Diffusion coefficient of a lattice gas whose particles have two internal states

Each site of an infinite chain is empty (0) or holds one particle, in state X or Y. Strings of adjacent sites change at these rates, which add where two rules make the same change:
X0 ⇌ 0X: 4 both ways
Y0 ⇌ 0Y: 1 both ways
XY ⇌ YX: 1 both ways
X ⇌ Y: 2 both ways
XY ⇌ YY: 1 both ways
YX ⇌ YY: 1 both ways
In equilibrium the sites are independent, and 0, X, Y have probabilities 1/3, 1/3, 1/3. Particles are conserved, so there is no gap: if nothing else is conserved, hydrodynamics predicts that a wave of small wave number k relaxes at the rate Dk². Bound the Green–Kubo coefficient D.

Bounds are rounded outwards (lower ones down, upper ones up). Percentages come from the printed bounds, and the one after “at least” is rounded down.

The density is 2/3, and the particle number's variance per site is χ = 2/9. By the Varadhan–Spohn formula, Dχ is the infimum of ΣPc(d + δG)². The sum is over the forward moves, of probability P, rate c and particle displacement d, and δG is the change in any weighted count G of local patterns. G = 0 gives Dχ ≤ (1/9)(4) + (1/9) = 5/9, so D ≤ 5/2.

Upper bounds. Let N count a pattern, with * for any site. Scaling one count optimally removes b²/A, where b = ΣPc·d·δG and A = ΣPc·δG². For G = N(XY) − N(YX), the flux Pc splits by (d, δG), apart from (0, 0), as (0, −2): 1/81, (0, −1): 19/81, (0, 1): 5/27, (1, −2): 1/81, (1, −1): 4/81, (1, 0): 20/81, (1, 1): 16/81, (1, 2): 4/81. The distinct gains from a pattern of up to 3 sites that contains no 0, alone or less its mirror image:
G | b | A | D ≤
N(XY) | 1/9 | 53/81 | 2.416
N(XXY) | 1/27 | 209/729 | 2.479
N(XYY) | 1/27 | 251/729 | 2.483
N(XY) − N(YX) | 2/9 | 26/27 | 2.270
N(XXY) − N(YXX) | 2/27 | 10/27 | 2.434
N(XYY) − N(YYX) | 2/27 | 110/243 | 2.446
Together, N(XY) − N(YX), N(X*Y) − N(Y*X) and N(XYY) − N(YYX) have A = [[234,−72,72], [−72,240,52], [72,52,110]]/243 and b = (2/9, 0, 2/27). The weights −A⁻¹b = (−0.282, −0.0995, 0.0682) remove b·A⁻¹b, and give D ≤ 2.241.

Lower bounds. Take other reversible rates a, of either sign, on the same moves, such that forward minus backward rates in a window equal h(window less its last site) − h(window less its first). Then ΣPa·δG = 0 for every G, and Cauchy–Schwarz gives Dχ ≥ (ΣPad)²/Σ(Pa²/c).
With each rule padded to 2 sites (an odd extra site goes on the right), take a = 14 for X0→0X (c = 4), 9 for Y0→0Y (c = 1), 3 for XY→YX (c = 1), 2 for XY→YY (c = 3), −2 for YX→YY (c = 1), and otherwise 0. Here c counts only the rules as padded. Then h = 14[X] + 9[Y], where brackets test a pattern. So Dχ ≥ (23/9)²/(433/27), and D ≥ 1.832.
With each rule padded to 3 sites (an odd extra site goes on the right), take a = 20 for X00→0X0 (c = 4), 20 for X0X→0XX (c = 4), 20 for X0Y→0XY (c = 4), 8 for Y00→0Y0 (c = 1), 8 for Y0X→0YX (c = 1), 8 for Y0Y→0YY (c = 1), 2 for XY0→YX0 (c = 1), 1 for XYX→YXX (c = 1), 1 for XYY→YXY (c = 1), 5 for 0XX→0YX (c = 2), 5 for 0XY→0YY (c = 2), −5 for XX0→XY0 (c = 2), −5 for YX0→YY0 (c = 3), −1 for YXX→YYX (c = 3), −1 for YXY→YYY (c = 3), 1 for XYX→YYX (c = 1), 1 for XYY→YYY (c = 1), and otherwise 0. Here c counts only the rules as padded. Then h = 20[X*] − 5[XX] − 5[XY] + 8[Y*] + 5[YX] + 5[YY]. So Dχ ≥ (28/9)²/(1093/54), and D ≥ 2.151.

Optimizing over all patterns, or all such rates, within a window:
sites | independent choices of a | D ≥ | D ≤ | seconds
2 | 3 | 1.833 | 2.270 | <0.01
3 | 7 | 2.152 | 2.2404 | 0.01
4 | 24 | 2.194 | 2.2366 | 0.1
5 | 68 | 2.225 | 2.2362 | 1
6 | 209 | 2.2308 | – | 2

So 2.2308 ≤ D ≤ 2.2362, a width of 0.24% of the upper bound. The uncorrelated estimate G = 0 is too high by at least 11%. With the same rates at other densities (a on 5 sites, G on 4):
density | bound from G = 0 | D ≥ | D ≤
2/11 | 2.500 | 2.415 | 2.421
2/5 | 2.500 | 2.324 | 2.334
6/7 | 2.500 | 2.161 | 2.174
18/19 | 2.500 | 2.133 | 2.145